Completing the square for H₇⁶⁺ as a capped trigonal antiprism

Nuclei 1–3 (charge 1) are at height z = 0.48, 0.72 from the z axis, at azimuths 0°, 120° and 240°; nuclei 4–6 (charge 1) are at height z = −0.48, 0.72 from the z axis, at azimuths 60°, 180° and 300°; nucleus 7 (charge 1) is at (0,0,1.44). They are held fixed. An electron in ℝ³, at distances r₁, …, r₇ from them, has H = −½Δ − 1/r₁ − … − 1/r₇ in atomic units. We bound its ground energy E from below by an inequality that holds point by point.

Bounds are rounded outwards (lower ones down, upper ones up). Gaps, and the percentages of them closed, come from the printed numbers.

For any real vector field F, ‖∇ψ + Fψ‖² ≥ 0 shows that E is at least the infimum of W = V + ½div F − ½|F|², V being H's potential. With unit vectors uᵢ pointing away from the nuclei, div uᵢ = 2/rᵢ. So F = u₁ + u₂ + u₃ + u₄ + u₅ + u₆ + u₇ cancels V exactly, but reaches |F| = 7 far away and proves only E ≥ −24.5.

The point group C₃v makes the sites within {1–3} and {4–6} equivalent. The distances are
site | to 1 | to 2 | to 3 | to 4 | to 5 | to 6 | to 7
1 | 0 | 1.25 | 1.25 | 1.2 | 1.73 | 1.2 | 1.2
4 | 1.2 | 1.2 | 1.73 | 0 | 1.25 | 1.25 | 2.05
7 | 1.2 | 1.2 | 1.2 | 2.05 | 2.05 | 2.05 | 0

Keep those cusps but let F = Σ fᵢuᵢ weaken with tᵢ = rᵢ/(rᵢ + 1.2). Then V + ½div F = Σ [(fᵢ − Zᵢ)/rᵢ + ½uᵢ·∇fᵢ], Zᵢ being the charges. Tuning the coefficients, and then searching among round ones nearby, gives
f₁ = 1 − 2.1t₁ − 2t₁² + 1.2t₁(t₂+t₃) + 1.4t₁(t₄+t₆) − 0.3t₁t₅ + t₁t₇,
f₄ = 1 − 1.5t₄ − 3.2t₄² + 0.5t₄(t₁+t₂) − 0.3t₄t₃ + 0.8t₄(t₅+t₆) + 0.6t₄t₇,
f₇ = 1 − 1.5t₇ − 2.3t₇² − 0.3t₇(t₁+t₂+t₃) + 0.2t₇(t₄+t₅+t₆),
and the others by symmetry. Far away every t is 1, so Σ fᵢ = 3×2.8 + 3×(−0.8) + (−3.1) = 2.9 and W = −4.205. At some nearer points, in floating point, with W from the two rounded columns before it:
point | all tᵢ | all fᵢ | V + ½div F | ½F² | W
centroid | 0.39 0.39 0.39 0.45 0.45 0.45 0.51 | 0.88 0.88 0.88 0.25 0.25 0.25 −0.39 | −5.887 | 0.0003 | −5.887
midway 1–4 | 0.33 0.47 0.54 0.33 0.54 0.47 0.57 | 0.99 0.83 0.82 0.61 0.02 0.21 −0.66 | −5.005 | 0.644 | −5.649
midway 1–7 | 0.33 0.47 0.47 0.57 0.60 0.57 0.33 | 1.03 0.87 0.87 −0.09 −0.17 −0.09 0.23 | −4.944 | 0.813 | −5.757
midway 1–2 | 0.34 0.34 0.47 0.46 0.53 0.53 0.46 | 0.96 0.96 0.80 0.24 0.03 0.03 −0.20 | −5.435 | 0.340 | −5.775
midway 4–5 | 0.53 0.46 0.53 0.34 0.34 0.47 0.62 | 0.83 0.85 0.83 0.58 0.58 0.19 −0.95 | −4.952 | 0.735 | −5.687
At a nucleus W stays finite, but can depend on the direction of approach: −5.01 ± 0.62 at 1, −5.06 ± 0.51 at 4 and −5.84 ± 0.05 at 7. The lowest value that a search finds is −5.902, at the distances 0.77, 1.5, 0.78, 1.7, 1.7, 1.1, 1.1 from the nuclei. Points prove nothing between them, so interval arithmetic covers space, up to symmetry, with about 60000 boxes, and proves W ≥ −5.91 in all of them and beyond. Hence E ≥ −5.91.

W is concave in the coefficients, so tuning them is a convex problem. The proved floors below come from unrounded coefficients, tuned with a penalty on their size and a margin far away to spare boxes; the last column is the optimum without those, on sample points and uncertified. If ten million boxes give no proof, the penalty is raised, and the table counts only the last try. Gaps are measured from the top of −5.6826 ≤ E ≤ −5.6806, which 14 Sturmian shells give in 1.0 s.
terms in fᵢ | coefficients | E ≥ | gap/(−E) | boxes | time | optimum
tᵢ | 3 | −7.93 | 40% | 2000 | 0.5 s | −7.90
up to tᵢ² | 6 | −7.58 | 33% | 60000 | 0.3 s | −7.51
up to tᵢ⁴ | 12 | −6.22 | 9.5% | 70000 | 0.4 s | −6.17
up to tᵢ², tᵢtⱼ | 16 | −5.85 | 3.0% | 200000 | 2.5 s | −5.83
up to tᵢ³, tᵢtⱼ | 19 | −5.771 | 1.6% | 2000000 | 14 s | −5.769
up to tᵢ⁴, tᵢtⱼ, tᵢ²tⱼ, tᵢtⱼ² | 42 | −5.706 | 0.45% | 6000000 | 33 s | −5.696

From the optimum −7.51, two more powers of tᵢ close 73% of the gap, and the products tᵢtⱼ instead close 92%. Leaving out one product and its symmetric partners lowers the optimum −5.83 to −5.88 for t₁t₄ (1.2 apart), but widens the fourth row's optimal gap by under a fifth for t₁t₂ (1.25 apart), t₁t₅ (1.73 apart), t₁t₇ (1.2 apart), t₄t₅ (1.25 apart) or t₄t₇ (2.05 apart).